Excited levels of the Cornell potential for bottom–charm mesons, bounded by tangent power laws

In the continuum in three dimensions, H = −0.4∇² + V(r), in GeV and GeV⁻¹, for a reduced mass of 1.25, with V(r) = −0.25/r + 0.2r. A level (n,ℓ) has n radial nodes and angular momentum ℓ. Bound (0,5), (1,4), (0,6), (4,0), (1,5), (0,8), (3,4), (6,0) and (2,8), with errors relative to each level's kinetic energy.

Bounds are rounded outwards (lower ones down, upper ones up). Errors and gaps come from the printed numbers.

Here V′ = 0.25/r² + 0.2 is positive, and V″ = −0.5/r³. If V is a convex function of h(r), each tangent c + a h lies below V and bounds every level from below, by min–max. Concavity gives upper bounds. Any contact radius t is valid. The tables round the best t, and give the tangent's a and c, the level in the potential a h, and the bound that results. Errors are measured from the middle of the node count's intervals, in the last table.

For h = −1/r, rV″ + 2V′ = 0.4 is positive, so V is convex in h. Then a = 0.25 + 0.2t² and c = 0.4t. The Coulomb levels give E ≥ c − 0.625a²/N², with N = n + ℓ + 1. This is best where t³V′ = 0.25t + 0.2t³ equals 0.8N².
level | N | t | a | c | level of a h | lower | error
(0,5) | 6 | 5.2 | 5.658 | 2.0800 | −0.5558 | 1.524 | 11%
(1,4) | 6 | 5.2 | 5.658 | 2.0800 | −0.5558 | 1.524 | 31%
(0,6) | 7 | 5.7 | 6.748 | 2.2800 | −0.5808 | 1.699 | 9.8%
(4,0) | 5 | 4.6 | 4.482 | 1.8400 | −0.5022 | 1.337 | 86%
(1,5) | 7 | 5.7 | 6.748 | 2.2800 | −0.5808 | 1.699 | 28%
(0,8) | 9 | 6.8 | 9.498 | 2.7200 | −0.6961 | 2.023 | 7.9%
(3,4) | 8 | 6.3 | 8.188 | 2.5200 | −0.6547 | 1.865 | 51%
(6,0) | 7 | 5.7 | 6.748 | 2.2800 | −0.5808 | 1.699 | 89%
(2,8) | 11 | 7.8 | 12.418 | 3.1200 | −0.7965 | 2.323 | 29%

For h = r², rV″ − V′ = −0.75/r² − 0.2 is negative, so V is concave in h. Then a = 0.125/t³ + 0.1/t and c = 0.1t − 0.375/t. The oscillator gives E ≤ c + M√(0.4a), with M = 4n + 2ℓ + 3. This is best where t³V′ = 0.25t + 0.2t³ equals 0.2M².
level | M | t | a | c | level of a h | upper | error
(0,5) | 13 | 5.5 | 0.018933 | 0.4818 | 1.1313 | 1.614 | 4.7%
(1,4) | 15 | 6 | 0.017245 | 0.5375 | 1.2458 | 1.784 | 12%
(0,6) | 15 | 6 | 0.017245 | 0.5375 | 1.2458 | 1.784 | 4.0%
(4,0) | 19 | 7.1 | 0.014434 | 0.6572 | 1.4437 | 2.101 | 25%
(1,5) | 17 | 6.5 | 0.015840 | 0.5923 | 1.3532 | 1.946 | 10%
(0,8) | 19 | 7.1 | 0.014434 | 0.6572 | 1.4437 | 2.101 | 3.0%
(3,4) | 23 | 8 | 0.01274414 | 0.7531 | 1.6422 | 2.396 | 16%
(6,0) | 27 | 9 | 0.0112826 | 0.8583 | 1.8138 | 2.673 | 24%
(2,8) | 27 | 9 | 0.0112826 | 0.8583 | 1.8138 | 2.673 | 10%

For h = r, V″ = −0.5/r³ is negative, so V is concave in h. Then a = 0.25/t² + 0.2 and c = −0.5/t. By scaling, E ≤ c + 0.4ε(2.5a)^(2/3), where ε is a node-count bound for −∇² + r.
level | ε | t | a | c | level of a h | upper | error
(0,5) | 6.4931 | 5.4 | 0.208573 | −0.09259 | 1.68259 | 1.5900 | 0.41%
(1,4) | 6.9993 | 5.8 | 0.207432 | −0.08621 | 1.80714 | 1.7210 | 1.1%
(0,6) | 7.156 | 5.9 | 0.207182 | −0.08475 | 1.84611 | 1.7614 | 0.29%
(4,0) | 7.9442 | 6.6 | 0.20574 | −0.0758 | 2.0399 | 1.965 | 5.2%
(1,5) | 7.637 | 6.3 | 0.206299 | −0.07937 | 1.96460 | 1.8853 | 0.80%
(0,8) | 8.3982 | 7 | 0.205102 | −0.07143 | 2.15205 | 2.0807 | 0.17%
(3,4) | 9.1684 | 7.6 | 0.204328 | −0.06579 | 2.34350 | 2.2778 | 1.2%
(6,0) | 10.041 | 8.4 | 0.203543 | −0.0595 | 2.5600 | 2.501 | 3.7%
(2,8) | 10.383 | 8.7 | 0.203303 | −0.05747 | 2.64508 | 2.5877 | 0.49%

A validated node count gives the true levels. They are shown with the gap between the best bounds above, the uncertified kinetic energy and mean radius, and the local power 1 + rV″/V′ there:
level | E between | envelope gap | ⟨T⟩ | ⟨r⟩ | power
(0,5) | 1.58770 and 1.58771 | 12% | 0.562 | 5.37 | 0.92
(1,4) | 1.71423 and 1.71424 | 33% | 0.605 | 5.80 | 0.93
(0,6) | 1.75958 and 1.75959 | 10% | 0.616 | 5.94 | 0.93
(4,0) | 1.9287 and 1.9288 | 91% | 0.692 | 6.55 | 0.94
(1,5) | 1.88004 and 1.88005 | 28% | 0.656 | 6.34 | 0.94
(0,8) | 2.07945 and 2.07946 | 8.0% | 0.718 | 6.99 | 0.95
(3,4) | 2.26810 and 2.26811 | 53% | 0.784 | 7.63 | 0.96
(6,0) | 2.4689 and 2.4690 | 93% | 0.864 | 8.33 | 0.96
(2,8) | 2.58335 and 2.58336 | 30% | 0.883 | 8.67 | 0.97

Of the eight steps between these levels in order of energy, the envelopes prove (4,0) < (0,8). Convexity in −1/r itself (Baumgartner–Grosse–Martin) puts (1,4) above (0,5) and (1,5) above (0,6), in fact by 0.13 and 0.12. Concavity in r² puts (1,4) below (0,6), in fact by 0.045.